A donor in a prolate valley and a parabolic well

The masses along x, y and z are 1, 1 and 20. In effective atomic units H = ½p_x² + ½p_y² + 0.025p_z² + 0.025z² − 1/r. Enclose E, the lowest level with L_z = m = 0 and even parity under z → −z, in the 3D continuum.

Bounds are rounded outwards (lower ones down, upper ones up). Gaps and percentages come from the printed numbers.

Without the attraction the spectrum starts at E₀ = 0.025, the zero-point energy of the well.

Lowering every inverse mass to 0.05 and dropping the harmonic term leaves a Coulomb level with n = 1, so E ≥ −1/(2·0.05·1²) ≥ −10.000. The kinetic energy contains 0.025(p_x² + p_y² + p_z²) and 0.475(p_x² + p_y²). Each can take part of the charge, as a Coulomb problem in 3 and 2 dimensions with n ≥ 1 and 1/2. Shares in the ratio 0.05 : 0.2375 give E ≥ −1/0.575 ≥ −1.740. From above, the trial function e^(−λr) with nℓ = 1s has ⟨H⟩ = (41/120)λ² − λ + 0.025/λ², and λ = 1.5 gives E ≤ −0.720.

To prove E ≥ ε, show that H − ε has no negative eigenvalue. For a share t of the kinetic energy, write H − ε = [t(p² + λ²)/2 − 1/r] + W. The bracket is diagonal in the Sturmians, which are Coulomb functions with the common exponent λ and ⟨1/r⟩ = 1. Its entries are tλn − 1, with n = radial nodes + ℓ + 1, so only the first few are negative. W is a sum of squares ‖Xψ‖². Projecting each Xψ on a few Sturmians can only lower it, and leaves a finite matrix (Bazley–Fox).

Take t = 0.05, λ = 11 and ε = −3.026, so that W = 0.475(p_x² + p_y²) + 0.025z² + 0.001. Drop the last term, which is positive. Let c₁ to c₈ be ψ's coefficients on (nℓ) = 1s, 2s, 3s, 3d, 4s, 4d, 5s, 5d. The bracket is nonnegative on all others, and on these it gives
  −0.45c₁² + 0.1c₂² + 0.65c₃² + 0.65c₄² + 1.2c₅² + 1.2c₆² + 1.75c₇² + 1.75c₈².
Projected on n ≤ 3, the term in p_x² + p_y² adds
  3.135(c₁ + (√2/3)c₂ − (√3/3)c₃ + (√6/3)c₄ − (1/3)c₅ + (1/3)c₆)²
  + 3.483(c₂ − (√2/2)c₅ + (√2/2)c₆)².
The term in z² adds
  1.878e-5(c₁ − 2.121c₂ + 1.732c₃ + 2.449c₄ − 0.5000c₅ − 1.000c₆)²
  + 4.696e-5(c₂ − 2.449c₃ − (4√3/5)c₄ + 2.121c₅ + 2.546c₆ − 0.6325c₇ − 1.058c₈)².
The sum has the diagonal 2.69, 4.28, 1.70, 2.74, 3.29, 3.29, 1.75, 1.75. Eliminating c₈ down to c₁ gives the pivots 1.75, 1.75, 3.29, 1.96, 2.47, 0.890, 1.00, 0.071. With no negative pivots, E ≥ −3.026.

Now every square is projected on n ≤ N + 1 and ℓ ≤ max ℓ + 1. The upper bound is Rayleigh–Ritz's on n ≤ N, with its own λ, and both are checked in interval arithmetic.
N | max ℓ | functions | λ | t | lower | upper | gap/binding | seconds, given λ
1 | 0 | 1 | 11 | 0.047 | −3.1 | −0.72 | 2.2 | 0.07
2 | 1 | 2 | 10 | 0.049 | −2.9 | −0.72 | 2.0 | 0.06
3 | 2 | 4 | 8 | 0.048 | −1.56 | −0.91 | 0.60 | 0.06
5 | 4 | 9 | 8 | 0.039 | −1.25 | −0.994 | 0.24 | 0.06
7 | 6 | 16 | 6 | 0.049 | −1.105 | −1.026 | 0.073 | 0.06
10 | 9 | 30 | 6 | 0.049 | −1.068 | −1.0411 | 0.025 | 0.07
14 | 13 | 56 | 8 | 0.033 | −1.0539 | −1.0484 | 0.0051 | 0.08
20 | 17 | 108 | 8 | 0.033 | −1.05085 | −1.04990 | 8.8e-4 | 0.09
28 | 21 | 198 | 10 | 0.021 | −1.05030 | −1.050095 | 1.9e-4 | 0.1
40 | 27 | 378 | 15 | 0.0095 | −1.050166 | −1.050125 | 3.8e-5 | 0.4
55 | 35 | 684 | 15 | 0.0095 | −1.050139 | −1.050128 | 1.0e-5 | 1
The binding energy obeys 1.075128 ≤ E₀ − E ≤ 1.075139, and relative gaps use its lower end. The earlier lower bounds fall short of the best upper one by 832% (heaviest mass), 64% (split charge) and 184% (the worked projection).

At N = 28 and ε = −1.05030, W = 0.4895(p_x² + p_y²) + 0.0145|p_z − iz|² + 0.0105z² + 0.0148. Without the term in p_x² + p_y², the bound is −18; without |p_z − iz|², the bound is −1.20; without z², the bound is −1.05072.

Keeping only the lowest angular momenta, at N = 28 and the same λ, with t searched afresh:
max ℓ | its weight in ψ at N = 55 (uncertified) | lower | upper
0 | 0.7333 | −2.4 | −0.72
2 | 0.2001 | −1.40 | −0.92
4 | 0.0489 | −1.136 | −1.005
6 | 0.0128 | −1.073 | −1.034
8 | 0.0035 | −1.0567 | −1.0444

The best Ritz function's moments (uncertified), with the first trial's in brackets, are ⟨1/r⟩ ≈ 2.10 (1.50), ⟨x² + y²⟩ ≈ 0.793 (0.889), ⟨z²⟩ ≈ 0.0406 (0.444), ⟨p_x² + p_y²⟩ ≈ 1.74 (1.50) and ⟨p_z²⟩ ≈ 7.33 (0.750).

Other levels, bounded the same way:
sector | level | lower | upper | level − E ≥ | ≤
m = 1, even in z | 1 | −0.1747 | −0.1746 | 0.8754 | 0.8756
m = 2, even in z | 1 | −0.0535 | −0.0531 | 0.9966 | 0.9971

Varying the coefficient of z²:
coefficient of z² | E₀ | binding at least | at most
0.004 | 0.01 | 1.0609 | 1.0611
0.016 | 0.02 | 1.0704 | 1.0706
0.025 | 0.025 | 1.0751 | 1.0752
0.064 | 0.04 | 1.0885 | 1.0886